Delsarte–Yudin bounds for 135 particles on the sphere S⁴ with the Riesz repulsion 1/√r

N = 135 classical particles lie on the unit sphere in ℝ⁵, and r is the chord between two. The energy E sums 1/√r over all 9045 pairs, and E₀ is its minimum.

Bounds are rounded outwards (lower ones down, upper ones up). Gaps come from the printed bounds, and shares of the gap are rounded so that they add up.

With t = x·y = 1 − r²/2, a pair has f(t) = 1/(2 − 2t)^(1/4). The zonal polynomials of S⁴ are P₁ = t, P₂ = (5t² − 1)/4, P₃ = (7t³ − 3t)/4, P₄ = (21t⁴ − 14t² + 1)/8, P₅ = (33t⁵ − 30t³ + 5t)/8, P₆ = (429t⁶ − 495t⁴ + 135t² − 5)/64, … By the addition theorem, each structure factor S_k = 1 + (2/135) Σ_pairs P_k(t) is a sum of squares. For h = Σ c_k P_k,
E = 9112.5 c₀ − 67.5 h(1) + Σ_pairs (f − h) + 67.5 Σ_(k≥1) c_k S_k,
so E₀ ≥ 9112.5 c₀ − 67.5 h(1) if h ≤ f and c₁, c₂, … ≥ 0.

Where should h touch f? The uniform moments are ⟨t^j⟩ = 0, 1/5, 0, 3/35, 0, 1/21, 0, 1/33, 0, … If S₁ to S_m vanished, a particle's 134 partners would have Σ t^j = 135⟨t^j⟩ − 1 = −1, 26, −1, 74/7, −1, 38/7, −1, 34/11, −1, … up to j = m. Rule m, the Gauss or Radau quadrature for these sums, puts w partners at each root t of a polynomial. As f's derivatives are nonnegative, its Hermite interpolant there is an h ≤ f. Each has c_k ≥ 0, and proves E₀ ≥ 67.5 Σ w f. The last column is the rule's own 1 + Σ w P_(m+1)(t), which no real configuration can make negative. All entries are calculated from the unrounded t and w.
m | polynomial | t (w) | f(t) | lower bound | S_(m+1)
1 | 134t + 1 | −0.007 (134) | 0.8393 | 7591 | −32
2 | (t + 1)(133t − 25) | −1 (22.04), 0.188 (111.96) | 0.7071, 0.8858 | 7746 | −36
3 | 129t² + 4t − 25 | −0.456 (65.78), 0.425 (68.22) | 0.7655, 0.9657 | 7845.7 | −14
4 | (t + 1)(175t² − 42t − 25) | −1 (6.47), −0.277 (76.17), 0.517 (51.37) | 0.7071, 0.7911, 1.008 | 7872.4 | −15
5 | 161t³ + 14t² − 65t − 2 | −0.666 (29.75), −0.031 (69.88), 0.609 (34.37) | 0.7402, 0.8346, 1.064 | 7890.49 | −7.3
6 | (t + 1)(441t³ − 91t² − 147t + 13) | −1 (2.47), −0.529 (41.1), 0.086 (63.03), 0.650 (27.41) | 0.7071, 0.7562, 0.8600, 1.093 | 7896.10 | −6.8
7 | 357t⁴ + 84t³ − 210t² − 28t + 13 | −0.783 (13.74), −0.337 (46.56), 0.203 (51.8), 0.682 (21.9) | 0.7277, 0.7820, 0.8899, 1.119 | 7899.14 | −2.4
8 | (t + 1)(429t⁴ + 12t³ − 234t² − 4t + 13) | −1 (0.93), −0.700 (19.36), −0.260 (46.19), 0.242 (47.09), 0.690 (20.43) | 0.7071, 0.7364, 0.7937, 0.9011, 1.127 | 7899.705 | 0.57
At m = 9, 198t⁵ + 231t⁴ − 96t³ − 126t² + 2t + 7 has a root outside (−1, 1). Rule 8 has S₁₀ = 8.0, S₁₁ = −0.53, S₁₂ = −2.4, S₁₃ = 0.34, S₁₄ = 2.4.

For an explicit h of degree 5, round the nodes to −0.7, −0.7, 0, 0, 0.6, 0.6 (doubled where h is tangent). Calculated unrounded and shown to 5 decimals, f's divided differences are
order 0: 0.73643, 0.73643, 0.8409, 0.8409, 1.05737, 1.05737
order 1: 0.1083, 0.14924, 0.21022, 0.36079, 0.66086
order 2: 0.05849, 0.08712, 0.25095, 0.50011
order 3: 0.0409, 0.12602, 0.41527
order 4: 0.06548, 0.2225
order 5: 0.12079
h = 0.73643 + 0.1083(t + 0.7) + 0.05849(t + 0.7)² + 0.0409(t + 0.7)²t + 0.06548(t + 0.7)²t² + 0.12079(t + 0.7)²t²(t − 0.6)
= 0.8409 + 0.21022t + 0.11232t² + 0.09029t³ + 0.16211t⁴ + 0.12079t⁵
= 0.87726 + 0.27768 P₁ + 0.17631 P₂ + 0.11434 P₃ + 0.06176 P₄ + 0.02928 P₅.
Here f − h = (t + 0.7)²t²(t − 0.6)² f⁽⁶⁾(ξ)/720 ≥ 0, h(1) = 1.53663 and E₀ ≥ 7890.

Rule 8 violates S₁₁ ≥ 0. Linear programs go further, with h ≤ f proved in interval arithmetic.
degree | k > 8 held at S_k ≈ 0 | nearest shells t (w) with w ≥ 0.01, uncertified | lower bound | next S_k ≤ −0.002 (k ≤ 26) | seconds
11 | 11 | −0.257 (46.04), 0.243 (46.94), 0.69 (20.4) | 7899.712 | S₁₂ = −2.9 | 0.07
12 | 11, 12 | −0.149 (30.07), 0.26 (43.42), 0.692 (19.99) | 7899.805 | S₁₃ = −1.5 | 0.09
13 | 11, 12, 13 | −0.06 (23.62), 0.275 (40.04), 0.693 (19.73) | 7899.852 | S₁₄ = −0.88 | 0.1
14 | 11, 12, 13, 14 | −0.012 (21.94), 0.283 (37.81), 0.694 (19.62) | 7899.870 | S₂₁ = −0.23 | 0.1
26 | 11, 12, 13, 14, 21 | −0.007 (21.56), 0.284 (37.62), 0.694 (19.62) | 7899.871 | – | 0.1

The best of 255 numerical descents has, numerically, 135 inequivalent sites, with t from −0.981 to 0.781. Its verified energy gives 7899.871 ≤ E₀ ≤ 7900.477. Random positions average 7973.96, so the correlation energy (the amount that the upper bound saves) is 73.48. Relative to the correlation energy, the gap is 421% at degree 1, 210% at 2, 75% at 3, 38% at 4, 14% at 5, 6.0% at 6, 1.8% at 7, 1.1% at 8, 1.0% at 11, 0.91% at 12, 0.85% at 13, 0.83% at 14 and 0.82% at 26.

Of the remaining gap of 0.606, Σ (f − h) supplies 54.2% (all shares are uncertified, and from unrounded values). Here the trial's pairs are assigned to the relaxed optimum's nearest shell in t:
r | partners, relaxed | partners, trial | share of gap
0.782 | 19.6 | 20.28 | 44.6%
1.197 | 37.6 | 36.36 | 8.4%
1.419 | 21.6 | 24.36 | 0.5%
1.620 | 31.7 | 18.18 | 0.1%
1.670 | 5.36 | 18.5 | 0.1%
1.840 | 14.5 | 9.88 | 0.1%
1.914 | 3.01 | 6.18 | 0.3%
2.000 | 0.57 | 0.27 | 0.1%
The S_k supply 45.8%, with 8.9% from those that the next table leaves out. Forbidding P_k at degree 26 adds the last column to the relative gap. A 0 means zero within the solvers' tolerance.
k | c_k | relaxed S_k | trial S_k | share of gap | loss
1 | 0.285 | 0 | 9.5×10⁻¹⁰ | under 0.1% | 1400%
2 | 0.194 | 0 | 1.1×10⁻⁵ | under 0.1% | 352%
6 | 0.0335 | 0 | 0.0082 | 3.0% | 11%
7 | 0.0144 | 0 | 0.047 | 7.6% | 4.0%
8 | 0.00380 | 0 | 0.23 | 9.7% | 0.36%
9 | 0 | 1.8 | 3.0 | 0% | 0
10 | 0 | 5.3 | 2.5 | 0% | 0
11 | 0.000985 | 0 | 0.82 | 9.0% | 0.060%
12 | 0.00143 | 0 | 0.48 | 7.6% | 0.21%

No slack term can exceed the gap, so a ground state has every r ≥ 0.19 (by interval bounds on the last f − h; the trial's least is 0.661) and S₁ ≤ 0.606/(67.5c₁) ≤ 0.032, or |Σx| ≤ 2.1.